28 strictly correlated electrons in an exponential dot with a Gaussian core

In the continuous plane, 28 electrons have a density ρ that is the sum of a part ∝ exp(−r²), holding 0.5, and a part ∝ exp(−r), holding 27.5. Pairs at distance d repel with w = 1/d − 1/√(d² + 4). V is the least mean repulsion of any plan, a joint distribution of the 28 positions with density ρ.

Bounds on V are rounded outwards (lower ones down, upper ones up), and percentages come from the printed numbers unless stated otherwise.

A first bound uses only ∫r²ρ = 0.5·1 + 27.5·6 = 165.5. As Σ_{i<j} d² = 28Σ|r_i|² − |Σr_i|², the mean d² of the 378 pairs is at most (2/27)·165.5 ≈ 12.26, and since w is falling and convex in d², V is at least 378 times w at that d²: V ≥ 14.2.

Upper bounds. The mean number N(r) within r is 1, 2, … at r = 0.291, 0.430, 0.546, 0.652, 0.752, 0.849, 0.944, 1.04, 1.14, 1.23, 1.33, 1.44, 1.54, 1.65, 1.77, 1.89, 2.02, 2.16, 2.32, 2.48, 2.67, 2.88, 3.12, 3.41, 3.78, 4.29, 5.13. Cut ρ into 2800 thin annuli of equal weight, deal them into 100 equally likely configurations, optimize each one's angles and rotate it at random. Placing electrons at N(r) = t, 1 + t, 2 + t, … for 0 < t < 1 gives V ≤ 67.540, the zigzag t, 2 − t, 2 + t, 4 − t, 4 + t, … gives 67.475, and annealing the deal gives 67.247 (31 s).

Lower bounds. Suppose w ≥ g = u(r) + u(r′) + Σ_{l≤L} K_l(r, r′) cos lθ at all radii and mutual angles θ, where each kernel K_l is positive semidefinite. Summed over all pairs and self-pairs, its term is a sum of squared multipole moments, which average at least those of ρ (zero for l > 0). So V ≥ 27∫ρu + ½∬ρρK₀ − ½Σ∫ρK_l(r, r). A semidefinite program finds g in 22 radial splines, and interval arithmetic checks it everywhere, lowering it slightly where needed. Gaps to the best plan are relative to its repulsion:
L | unknowns | V ≥ | gap | time | g at r = r′ = 1.7
0 | 253 | 30.536 | 55% | 4 s | 0.0406
1 | 506 | 49.231 | 27% | 10 s | 0.0954 + 0.0946 cos θ
2 | 759 | 58.610 | 13% | 15 s | 0.1483 + 0.1799 cos θ + 0.0722 cos 2θ
3 | 1012 | 63.246 | 5.9% | 20 s | 0.1917 + 0.2501 cos θ + 0.1283 cos 2θ + 0.0495 cos 3θ
4 | 1265 | 65.447 | 2.7% | 26 s | 0.2250 + 0.3030 cos θ + 0.1726 cos 2θ + 0.0843 cos 3θ + 0.0304 cos 4θ
6 | 1771 | 66.913 | 0.50% | 39 s | 0.2649 + 0.3688 cos θ + 0.2273 cos 2θ + 0.1289 cos 3θ + 0.0665 cos 4θ + 0.0295 cos 5θ + 0.0091 cos 6θ
8 | 2277 | 67.104 | 0.21% | 58 s | 0.2799 + 0.3947 cos θ + 0.2495 cos 2θ + 0.1482 cos 3θ + 0.0824 cos 4θ + 0.0420 cos 5θ + 0.0187 cos 6θ + 0.0067 cos 7θ + 0.0016 cos 8θ
12 | 3289 | 67.116 | 0.19% | 130 s | 0.2805 + 0.3958 cos θ + 0.2506 cos 2θ + 0.1495 cos 3θ + 0.0833 cos 4θ + 0.0425 cos 5θ + 0.0189 cos 6θ + 0.0068 cos 7θ + 0.0017 cos 8θ + 0.0002 cos 9θ + 0.0003 cos 10θ + 0.0003 cos 11θ + 0.0002 cos 12θ

So 67.116 ≤ V ≤ 67.247. What follows is uncertified. In the best plan, multipole fluctuations account for 3% of the unrounded gap (l = 1), 3% (l = 2), 3% (l = 3), 3% (l = 4), 4% (l = 5), 3% (l = 6), 2% (l = 9) and 2% (l = 10). The rest is any other l, w − g on the plan's pairs, and discretization.

The bound's derivative approximates the Kantorovich potential v = δV/δρ; a trap −v would balance the repulsion. The last three columns are averages over the best plan, for an electron at r and for the count within r:
r | N(r) | ρ | v − v(7) | outward force | distance to nearest neighbour | count's variance
0.12 | 0.19 | 4.0 | 12.0 | 1.6 | 0.56 | 0.2
0.22 | 0.60 | 3.7 | 11.7 | 2.9 | 0.54 | 0.2
0.61 | 3.60 | 2.5 | 10.0 | 5.3 | 0.59 | 0.3
0.9 | 6.53 | 1.9 | 8.46 | 5.4 | 0.66 | 0.3
1.2 | 9.66 | 1.4 | 6.92 | 4.9 | 0.76 | 0.7
1.5 | 12.61 | 0.99 | 5.57 | 4.1 | 0.89 | 0.8
1.8 | 15.25 | 0.73 | 4.42 | 3.4 | 1.0 | 0.6
2.2 | 18.25 | 0.49 | 3.21 | 2.6 | 1.1 | 0.5
2.8 | 21.65 | 0.27 | 1.96 | 1.6 | 1.4 | 0.5
3.6 | 24.54 | 0.12 | 1.01 | 0.84 | 1.9 | 0.6
5.7 | 27.38 | 0.015 | 0.150 | 0.17 | 3.6 | 0.5
7 | 27.80 | 0.0040 | 0 | 0.075 | 4.7 | 0.2

How closely the rounded series for g follow w at r = r′ = 1.7 (rounded and not yet lowered, they can slightly exceed it):
θ | w | L = 1 | L = 2 | L = 4 | L = 12
15° | 1.7652 | 0.1868 | 0.3846 | 0.7420 | 1.0347
30° | 0.6787 | 0.1773 | 0.3402 | 0.5585 | 0.6451
45° | 0.3495 | 0.1623 | 0.2755 | 0.3492 | 0.3475
60° | 0.2073 | 0.1427 | 0.2022 | 0.1907 | 0.2047
75° | 0.1357 | 0.1199 | 0.1323 | 0.1095 | 0.1356
90° | 0.0962 | 0.0954 | 0.0761 | 0.0828 | 0.0959
105° | 0.0729 | 0.0709 | 0.0392 | 0.0719 | 0.0731
120° | 0.0587 | 0.0481 | 0.0223 | 0.0563 | 0.0587
150° | 0.0444 | 0.0135 | 0.0286 | 0.0337 | 0.0444
180° | 0.0406 | 0.0008 | 0.0406 | 0.0407 | 0.0404

Each program's dual is a relaxed pair distribution. In any plan 28 + 2⟨Σ_{i<j} cos lθ⟩ is a mean square, but these distributions need to keep it nonnegative only for l ≤ L:
l | L = 1 | L = 2 | L = 4 | L = 12 | plan
1 | 0.5 | 0.3 | 0.2 | 0.3 | 0.3
2 | −714 | 1.9 | 1.5 | 0.5 | 1.8
3 | 107 | −686 | 1.6 | 3 | 2.7
4 | 744 | 136 | 9 | 3 | 0.6
5 | −100 | 69 | −554 | 6 | 6
6 | −645 | 671 | 177 | 15 | 7